A lower bound worked in full for chlorine nitrate (NClO₃) with N–O3 at 2.3 Å, (4e, 4o)

The model geometry is planar Cs, with these bond lengths in Å: Cl–O1 1.69; N–O1 1.44; N–O2 1.17; N–O3 1.17. Angles: O2–N–O1 110°, O3–N–O1 116°, Cl–O1–N 116°. Dihedral: O2–N–O1–Cl 180°. From there N–O3 is set to 2.3 Å, the pieces moving rigidly. H is the Coulomb Hamiltonian of 4 electrons in the 4 natural orbitals of a ¹A′ CASSCF/6-31G solution, with 22 inner orbitals (18 a′, 4 a″) kept full.

Orbitals (Cs labels; main atomic weights):
1 (a′): mixed; O3 2p 51%, O2 2p 37%
2 (a″): mixed π; O3 2p 52%, N 2p 35%
3 (a″): π*(N–O2, N–O3); O3 2p 48%, N 2p 38%
4 (a′): σ*(N–O3); O3 2p 47%, O2 2p 31%

With E_pq = Σ_σ a†_pσ a_qσ, and leaving out the constant energy of the nuclei and inner orbitals, H = Σ h_pq E_pq + ½ Σ (pq|rs)(E_pq E_rs − δ_qr E_ps). The integrals below, rounded to whole millihartrees (mEh), define this finite model, whose lower bounds say nothing about the continuum. Those not related to them by permutation symmetry are zero.
h₁₁ = −1624, h₂₂ = −1571, h₃₃ = −1541, h₄₄ = −1571, h₁₄ = −201, h₂₃ = −230
(11|11) = 445, (22|22) = 458, (33|33) = 466, (44|44) = 458, (11|22) = 396, (11|33) = 397, (11|44) = 449, (22|33) = 461, (22|44) = 411, (33|44) = 413
(12|12) = 15, (13|13) = 14, (14|14) = 257, (23|23) = 253, (24|24) = 17, (34|34) = 18
(11|14) = 58, (11|23) = 61, (12|13) = 6, (12|24) = 6, (12|34) = 16, (13|24) = 15, (13|34) = 5, (14|22) = 84, (14|23) = 202, (14|33) = 74, (14|44) = 68, (22|23) = 63, (23|33) = 49, (23|44) = 60, (24|34) = 4

Enclose its lowest singlet energy E by a trial state and a certificate short enough to check.

Energy bounds are rounded outwards (lower ones down, upper ones up), and floors on eigenvalues and the certificate's constant are rounded down. Gaps come from the printed energies.

The determinant Φ with occupations |2200⟩ has E₀ = 2h₁₁ + 2h₂₂ + (11|11) + (22|22) + 4(11|22) − 2(12|12) = −3933. These orthogonal functions have its spin:
E₄₂²Φ/2, with coupling to Φ (24|24) = 17, lies −2h₂₂ + 2h₄₄ − (22|22) + (44|44) − 4(11|22) + 4(11|44) + 2(12|12) − 2(14|14) = −272 above it
E₃₂E₄₁Φ, with squared norm 4 and coupling to Φ −2(13|24) + 4(14|23) = 778
E₃₁²E₄₂²Φ/4, with coupling to Φ 0
E₃₂²Φ/2, with coupling to Φ (23|23) = 253
E₄₁²Φ/2, with coupling to Φ (14|14) = 257
On Φ and these, H − E₀ has the lower triangle [0; 17, −272; 778, −62, 2524; 0, 14, 778, 249; 253, 18, 776, 257, 74; 257, 15, 776, 253, 0, 175]. The coefficients 1, −0.01, −0.02, 0.62, −0.83, −0.69 give E ≤ −3933 − 1027.8833/2.5511 ≤ −4335.91. Full CI, which is numerically exact, gives E ≤ −4362.685, so the correlation energy E₀ − E is 429.685 mEh.

On 4 electrons, H is a sum over pairs of K = (h + h′)/3 + v, where h and h′ act on the pair's two electrons and v is their repulsion. A singlet has on average 3 singlet and 3 triplet pairs. Each costs at least K's lowest eigenvalue for its spin (the D condition). The normalized pair 11 has 2×(−1624)/3 + 445 = −637.7, and 12 has (−1624 − 1571)/3 + 396 ± 15. Here are K's blocks, as rounded lower triangles, each with a floor on its eigenvalues that was proved by exact elimination.
Singlet 11, 14, 22, 23, 33, 44: [−637.7; −12.7, −359.0; 15.0, 8.5, −589.3; 8.5, 31.0, −19.3, −323.3; 14.0, 7.1, 253.0, −39.1, −561.3; 257.0, 1.4, 17.0, 5.7, 18.0, −589.3] ≥ −871.9
Singlet 12, 13, 24, 34: [−654.0; −9.7, −644.0; 23.0, 218.0, −619.3; 217.0, 12.0, −12.7, −606.3] ≥ −878.0
Triplet 12, 13, 24, 34: [−684.0; −21.7, −672.0; −11.0, −186.0, −653.3; −187.0, −2.0, −20.7, −642.3] ≥ −878.1
Triplet 14, 23: [−873.0; 1.0, −829.3] ≥ −873.1
So E ≥ −3×878.0 − 3×878.1 = −5268.3, a gap of 211% of the correlation energy.

Holes give the Q condition. The full shell has the Fock elements F₁₁ = −1624 + 445 + 2×396 − 15 + 2×397 − 14 + 2×449 − 257 = 1019, F₂₂ = −1571 + 458 + 2×396 − 15 + 2×461 − 253 + 2×411 − 17 = 1138, F₃₃ = −1541 + 466 + 2×397 − 14 + 2×461 − 253 + 2×413 − 18 = 1182, F₄₄ = −1571 + 458 + 2×449 − 257 + 2×411 − 17 + 2×413 − 18 = 1141, F₁₄ = 230 and F₂₃ = 114, and the energy tr(h + F) = −1827. Its 4 holes have −F for h and the same repulsion, and form 3 singlet and 3 triplet pairs.
Singlet 11, 14, 22, 23, 33, 44: [−234.3; −26.4, −14.0; 15.0, 8.5, −300.7; 8.5, 31.0, 35.4, −59.3; 14.0, 7.1, 253.0, 15.6, −322.0; 257.0, −12.3, 17.0, 5.7, 18.0, −302.7] ≥ −565.0
Singlet 12, 13, 24, 34: [−308.0; 29.0, −322.7; 13.3, 218.0, −331.7; 217.0, 2.3, 26.0, −343.3] ≥ −564.2
Triplet 12, 13, 24, 34: [−338.0; 17.0, −350.7; −1.3, −186.0, −365.7; −187.0, 7.7, 18.0, −379.3] ≥ −566.6
Triplet 14, 23: [−528.0; 1.0, −565.3] ≥ −565.4
So E ≥ −1827 − 3×565.0 − 3×566.6 = −5221.8, a gap of 200%.

Subtracting squares first does better. Let γ_pq = ⟨E_pq⟩ and Γ_pq,rs = Σ_στ ⟨a†_pσ a†_qτ a_sτ a_rσ⟩ = Γ_qp,sr = Γ_rs,pq in a real state, so that ⟨H⟩ = Σ h_pq γ_pq + ½ Σ (pr|qs) Γ_pq,rs. ‖B‖² is ⟨B†B⟩ summed over any spin components, and P†_pq = a†_p↑a†_q↓ + a†_q↑a†_p↓ (one term if p = q).
s₁ = ‖E₁₄ + 0.8E₂₃ + 0.76E₄₁ + 0.73E₃₂‖² = 0.5776γ₁₁ + 0.5329γ₂₂ + 0.64γ₃₃ + γ₄₄ + 1.5776Γ₁₄,₄₁ + 1.1729Γ₂₃,₃₂ + 1.52Γ₁₁,₄₄ + 2.676Γ₁₂,₄₃ + 2.7096Γ₁₃,₄₂ + 1.168Γ₂₂,₃₃
s₂ = ‖P†₂₂ + 0.82P†₂₃ + 0.74P†₃₃ + 0.27P†₁₄‖² = 3.0382 − 0.0729γ₁₁ − 1.6724γ₂₂ − 1.22γ₃₃ − 0.0729γ₄₄ − 2.8536γ₂₃ + 0.0729Γ₁₄,₁₄ + 0.0729Γ₁₄,₄₁ + 0.5Γ₂₂,₂₂ + 0.6724Γ₂₃,₂₃ + 0.6724Γ₂₃,₃₂ + 0.2738Γ₃₃,₃₃ + 0.54Γ₁₄,₂₂ + 0.4428Γ₁₄,₂₃ + 0.4428Γ₁₄,₃₂ + 0.3996Γ₁₄,₃₃ + 1.64Γ₂₂,₂₃ + 0.74Γ₂₂,₃₃ + 1.2136Γ₂₃,₃₃
s₃ = ‖P†₁₁ − 0.96P†₁₄ + 0.71P†₄₄‖² = 3.3473 − 1.9216γ₁₁ − 1.4257γ₄₄ + 3.2832γ₁₄ + 0.5Γ₁₁,₁₁ + 0.9216Γ₁₄,₁₄ + 0.9216Γ₁₄,₄₁ + 0.25205Γ₄₄,₄₄ − 1.92Γ₁₁,₁₄ + 0.71Γ₁₁,₄₄ − 1.3632Γ₁₄,₄₄
s₄ = ‖E₁₃ + 0.94E₄₃ + 0.78E₁₂ + 0.49E₄₂‖² = 0.8485γ₂₂ + 1.8836γ₃₃ + 2.4812γ₂₃ + 0.6084Γ₁₂,₂₁ + Γ₁₃,₃₁ + 0.2401Γ₂₄,₄₂ + 0.8836Γ₃₄,₄₃ + 0.7644Γ₁₂,₂₄ + 1.56Γ₁₂,₃₁ + 0.98Γ₁₂,₃₄ + 1.4664Γ₁₃,₂₄ + 1.88Γ₁₃,₃₄ + 0.9212Γ₂₄,₄₃
s₅ = ‖P†₁₄ + 0.63P†₄₄ + 0.51P†₁₁‖² = 2.657 − 1.2601γ₁₁ − 1.3969γ₄₄ − 2.28γ₁₄ + 0.13005Γ₁₁,₁₁ + Γ₁₄,₁₄ + Γ₁₄,₄₁ + 0.19845Γ₄₄,₄₄ + 1.02Γ₁₁,₁₄ + 0.3213Γ₁₁,₄₄ + 1.26Γ₁₄,₄₄
s₆ = ‖E₁₂ − 0.99E₄₂ − 0.45E₁₃ + 0.18E₄₃‖² = 1.9801γ₂₂ + 0.2349γ₃₃ − 1.2564γ₂₃ + Γ₁₂,₂₁ + 0.2025Γ₁₃,₃₁ + 0.9801Γ₂₄,₄₂ + 0.0324Γ₃₄,₄₃ − 1.98Γ₁₂,₂₄ − 0.9Γ₁₂,₃₁ + 0.891Γ₁₂,₃₄ + 0.36Γ₁₃,₂₄ − 0.162Γ₁₃,₃₄ − 0.3564Γ₂₄,₄₃
s₇ = ‖P†₁₄ − 0.29P†₂₂ + 0.06P†₂₃ − 0.03P†₃₃‖² = 2.0922 − γ₁₁ − 0.0877γ₂₂ − 0.0045γ₃₃ − γ₄₄ + 0.0384γ₂₃ + Γ₁₄,₁₄ + Γ₁₄,₄₁ + 0.04205Γ₂₂,₂₂ + 0.0036Γ₂₃,₂₃ + 0.0036Γ₂₃,₃₂ + 0.00045Γ₃₃,₃₃ − 0.58Γ₁₄,₂₂ + 0.12Γ₁₄,₂₃ + 0.12Γ₁₄,₃₂ − 0.06Γ₁₄,₃₃ − 0.0348Γ₂₂,₂₃ + 0.0087Γ₂₂,₃₃ − 0.0036Γ₂₃,₃₃

In ⟨H⟩ − 143.2s₁ − 36.2s₂ − 26.8s₃ − 10s₄ − 3.4s₅ − s₆ − 3s₇, these coefficients change:
constant: −3.0382×36.2 − 3.3473×26.8 − 2.657×3.4 − 2.0922×3 ≥ −215.01
γ₁₁: −1624 − 0.5776×143.2 + 0.0729×36.2 + 1.9216×26.8 + 1.2601×3.4 + 3 ≈ −1645.29
γ₂₂: −1571 − 0.5329×143.2 + 1.6724×36.2 − 0.8485×10 − 1.9801×1 + 0.0877×3 ≈ −1596.97
γ₃₃: −1541 − 0.64×143.2 + 1.22×36.2 − 1.8836×10 − 0.2349×1 + 0.0045×3 ≈ −1607.54
γ₄₄: −1571 − 143.2 + 0.0729×36.2 + 1.4257×26.8 + 1.3969×3.4 + 3 ≈ −1665.6
γ₁₄: −402 − 3.2832×26.8 + 2.28×3.4 ≈ −482.24
γ₂₃: −460 + 2.8536×36.2 − 2.4812×10 + 1.2564×1 − 0.0384×3 ≈ −380.37
Γ₁₁,₁₁: 222.5 − 0.5×26.8 − 0.13005×3.4 ≈ 208.66
Γ₁₂,₂₁: 15 − 0.6084×10 − 1 ≈ 7.92
Γ₁₃,₃₁: 14 − 10 − 0.2025×1 ≈ 3.8
Γ₁₄,₁₄: 449 − 0.0729×36.2 − 0.9216×26.8 − 3.4 − 3 ≈ 415.26
Γ₁₄,₄₁: 257 − 1.5776×143.2 − 0.0729×36.2 − 0.9216×26.8 − 3.4 − 3 ≈ −2.65
Γ₂₂,₂₂: 229 − 0.5×36.2 − 0.04205×3 ≈ 210.77
Γ₂₃,₂₃: 461 − 0.6724×36.2 − 0.0036×3 ≈ 436.65
Γ₂₃,₃₂: 253 − 1.1729×143.2 − 0.6724×36.2 − 0.0036×3 ≈ 60.69
Γ₂₄,₄₂: 17 − 0.2401×10 − 0.9801×1 ≈ 13.62
Γ₃₃,₃₃: 233 − 0.2738×36.2 − 0.00045×3 ≈ 223.09
Γ₃₄,₄₃: 18 − 0.8836×10 − 0.0324×1 ≈ 9.13
Γ₄₄,₄₄: 229 − 0.25205×26.8 − 0.19845×3.4 ≈ 221.57
Γ₁₁,₁₄: 116 + 1.92×26.8 − 1.02×3.4 ≈ 163.99
Γ₁₁,₄₄: 257 − 1.52×143.2 − 0.71×26.8 − 0.3213×3.4 ≈ 19.22
Γ₁₂,₂₄: 12 − 0.7644×10 + 1.98×1 ≈ 6.34
Γ₁₂,₃₁: 12 − 1.56×10 + 0.9×1 = −2.7
Γ₁₂,₃₄: 30 − 0.98×10 − 0.891×1 ≈ 19.31
Γ₁₂,₄₃: 404 − 2.676×143.2 ≈ 20.8
Γ₁₃,₂₄: 32 − 1.4664×10 − 0.36×1 ≈ 16.98
Γ₁₃,₃₄: 10 − 1.88×10 + 0.162×1 ≈ −8.64
Γ₁₃,₄₂: 404 − 2.7096×143.2 ≈ 15.99
Γ₁₄,₂₂: 12 − 0.54×36.2 + 0.58×3 ≈ −5.81
Γ₁₄,₂₃: 32 − 0.4428×36.2 − 0.12×3 ≈ 15.61
Γ₁₄,₃₂: 30 − 0.4428×36.2 − 0.12×3 ≈ 13.61
Γ₁₄,₃₃: 10 − 0.3996×36.2 + 0.06×3 ≈ −4.29
Γ₁₄,₄₄: 136 + 1.3632×26.8 − 1.26×3.4 ≈ 168.25
Γ₂₂,₂₃: 126 − 1.64×36.2 + 0.0348×3 ≈ 66.74
Γ₂₂,₃₃: 253 − 1.168×143.2 − 0.74×36.2 − 0.0087×3 ≈ 58.93
Γ₂₃,₃₃: 98 − 1.2136×36.2 + 0.0036×3 ≈ 54.08
Γ₂₄,₄₃: 8 − 0.9212×10 + 0.3564×1 ≈ −0.86
Sharing each, unrounded, among its equal moments gives new integrals, and a new K.
Singlet 11, 14, 22, 23, 33, 44: [−679.54; 2.29, −691.02; 15.00, −4.11, −643.10; 8.49, 14.61, −42.46, −570.83; 14.00, −3.03, 58.93, −51.41, −625.52; 19.22, 5.31, 17.00, 5.66, 18.00, −667.26] ≥ −695.27
Singlet 12, 13, 24, 34: [−676.84; −3.75, −683.48; 6.80, 16.48, −662.91; 20.05, −10.69, −3.82, −668.92] ≥ −695.20
Triplet 12, 13, 24, 34: [−692.67; −1.05, −691.07; −0.46, 0.50, −690.14; −0.74, 2.05, −2.97, −687.18] ≥ −693.21
Triplet 14, 23: [−685.72; 1.00, −692.21] ≥ −692.37
So E ≥ −215.01 − 3×695.27 − 3×693.21 = −4380.45, a gap of 4.1%, and with the short trial state −4380.45 ≤ E ≤ −4335.91.

What each square buys, with the weights optimized afresh each time:
square | E ≥ with those up to it | E ≥ with all but it
s₁ | −4519.8 | −5115
s₂ | −4455.0 | −4474.3
s₃ | −4420.8 | −4436.1
s₄ | −4383.9 | −4397.5
s₅ | −4381.6 | −4382.1
s₆ | −4380.2 | −4381.2
s₇ | −4380.0 | −4380.2

A semidefinite program over all squares of aa, a†a† and a†a (DQG) certifies −4365.12 (a gap of 0.57%, in 0.03 s). Adding T1 and T2′, the sums of two squares of cubic operators whose three-electron terms cancel, gives −4362.795 (a gap of 0.026%, in 0.08 s).